Three lower bounds compared for a quadratic-plus-quartic potential in two dimensions

(a) A particle in two dimensions has H = −∇² + V with V = r⁴/2 + 2r² (ħ²/2m = 1). E₀ is its lowest energy with angular momentum ℓ = 3. Bound E₀ by a solvable potential, by a factorization and by Temple's inequality.
(b) As in (a), with V = r⁴/2 + 9r².

Bounds are rounded outwards (lower ones down, upper ones up), and energy variances are rounded up. Gaps, percentages and ratios of misses come from the rounded numbers as printed.

(a) Writing ψ = r³e^(3iθ)f(r) makes f a radial function in 8 dimensions, with ∇²f = f″ + 7f′/r and weight r⁷.

The harmonic potential V₀ = 4r² has levels eₙ = 2(4n + 8). Since
  V − V₀ + 2 = r⁴/2 − 2r² + 2 = (1/2)(r² − 2)² ≥ 0
min–max gives E₀ ≥ 16 − 2 = 14.

For real W(r), integrating ‖f′ + Wf‖² by parts gives H = A†A + U, with A = d/dr + W and U = V + div W − W², where div W = W′ + 7W/r (it is enough to treat f that vanish near r = 0). As A†A ≥ 0, E₀ ≥ inf U, and a number lies under U if the difference can be written with no negative term. With W = br² + ar, U = (1/2 − b²)r⁴ − 2abr³ + (2 − a²)r² + 9br + 8a, and inf U is largest near a = 1.78 and b = 0.181. For W = r²/6 + 9r/5,
  div W = 3r/2 + 72/5 and W² = r⁴/36 + 3r³/5 + 81r²/25
  U = 17r⁴/36 − 3r³/5 − 31r²/25 + 3r/2 + 72/5
  U − 71/5 = 17r⁴/36 − 3r³/5 − 31r²/25 + 3r/2 + 1/5 = (r − 3/2)²(17r²/36 + 49r/60 + 131/3280) + (441/4100)(r − 85/84)² ≥ 0
so E₀ ≥ 71/5 = 14.2.

Let E₁ be the next level in this sector. With the same comparison to V₀ = 4r², min–max gives E₁ ≥ 24 − 2 = 22. If E₁ ≥ ρ, then (H − E₀)(H − ρ) ≥ 0, so a state of mean energy η < ρ and variance σ² gives Temple's bounds η − σ²/(ρ − η) ≤ E₀ ≤ η.

For f = (1 + 5r²/12)φ with φ = e^(−5r²/4), (H − 14)f = (5r⁶/24 − 61r⁴/48 + 29r²/12 − 2/3)φ. Averaging over the normalized φ², ⟨rⁿ⁺²⟩/⟨rⁿ⟩ = (n + 8)/5, so ⟨r²⟩ = 8/5, ⟨r⁴⟩ = 16/5, ⟨r⁶⟩ = 192/25, ⟨r⁸⟩ = 2688/125, ⟨r¹⁰⟩ = 43008/625 and ⟨r¹²⟩ = 774144/3125. Then
  ‖f‖² = ⟨25r⁴/144 + 5r²/6 + 1⟩ = 5/9 + 4/3 + 1 = 26/9
  (f, (H − 14)f) = ⟨25r⁸/288 − 185r⁶/576 − 19r⁴/72 + 77r²/36 − 2/3⟩ = 28/15 − 37/15 − 38/45 + 154/45 − 2/3 = 59/45
  ‖(H − 14)f‖² = ⟨25r¹²/576 − 305r¹⁰/576 + 6041r⁸/2304 − 1849r⁶/288 + 1085r⁴/144 − 29r²/9 + 4/9⟩ = 1344/125 − 13664/375 + 42287/750 − 3698/75 + 217/9 − 232/45 + 4/9 = 593/750
so η = 14 + (59/45)/(26/9) = 1879/130 and σ² = (593/750)/(26/9) − (59/130)² < 0.0678. Thus E₀ ≥ 1879/130 − 0.0678/(22 − 1879/130) > 14.4448.

So 14.4448 ≤ E₀ ≤ 14.4539, a gap of 0.063% of the height above the bottom of the well. Numerically (uncertified) E₀ ≈ 14.45068. On the same scale the lower bounds 14.0000, 14.2000 and 14.4448 miss it by 3.1%, 1.7% and 0.041%, and the upper by 0.022%. Here Temple's inequality comes 0.25068/0.00588 ≈ 43 times closer than the factorization.

(b) The harmonic potential V₀ = 256r²/25 has levels eₙ = (16/5)(4n + 8). Since
  V − V₀ + 39/50 = r⁴/2 − 31r²/25 + 39/50 = (1/2)(r² − 31/25)² + 7/625 ≥ 0
min–max gives E₀ ≥ 128/5 − 39/50 = 1241/50.

With W = br² + ar, U = (1/2 − b²)r⁴ − 2abr³ + (9 − a²)r² + 9br + 8a, and inf U is largest near a = 3.12 and b = 0.0917. For W = 7r²/80 + 25r/8,
  div W = 63r/80 + 25 and W² = 49r⁴/6400 + 35r³/64 + 625r²/64
  U = 3151r⁴/6400 − 35r³/64 − 49r²/64 + 63r/80 + 25
  U − 4983/200 = r(r − 6/5)²(3151r/6400 + 2539/4000) + (61/1250)(r − 13/10)² + 17r/50000 + 79/31250 ≥ 0
so E₀ ≥ 4983/200 = 24.915.

The harmonic potential V₀ = 100r²/9 has levels eₙ = (10/3)(4n + 8). Since
  V − V₀ + 9/4 = r⁴/2 − 19r²/9 + 9/4 = (1/2)(r² − 19/9)² + 7/324 ≥ 0
min–max gives E₁ ≥ 40 − 9/4 = 151/4.

For f = φ = e^(−13r²/8), (H − 26)f = (r⁴/2 − 25r²/16)φ. Averaging over the normalized φ², ⟨rⁿ⁺²⟩/⟨rⁿ⟩ = 2(n + 8)/13, so ⟨r²⟩ = 16/13, ⟨r⁴⟩ = 320/169, ⟨r⁶⟩ = 7680/2197 and ⟨r⁸⟩ = 215040/28561. Then
  (f, (H − 26)f) = ⟨r⁴/2 − 25r²/16⟩ = 160/169 − 25/13 = −165/169
  ‖(H − 26)f‖² = ⟨r⁸/4 − 25r⁶/16 + 625r⁴/256⟩ = 53760/28561 − 12000/2197 + 3125/676 = 119165/114244
so η = 26 − 165/169 = 4229/169 and σ² = 119165/114244 − (165/169)² < 0.0899. Thus E₀ ≥ 4229/169 − 0.0899/(151/4 − 4229/169) > 25.0166.

So 25.0166 ≤ E₀ ≤ 25.0237, a gap of 0.028% of the height above the bottom of the well. Numerically (uncertified) E₀ ≈ 25.02037. On the same scale the lower bounds 24.8200, 24.9150 and 25.0166 miss it by 0.80%, 0.42% and 0.015%, and the upper by 0.013%. Here Temple's inequality comes 0.10537/0.00377 ≈ 28 times closer than the factorization.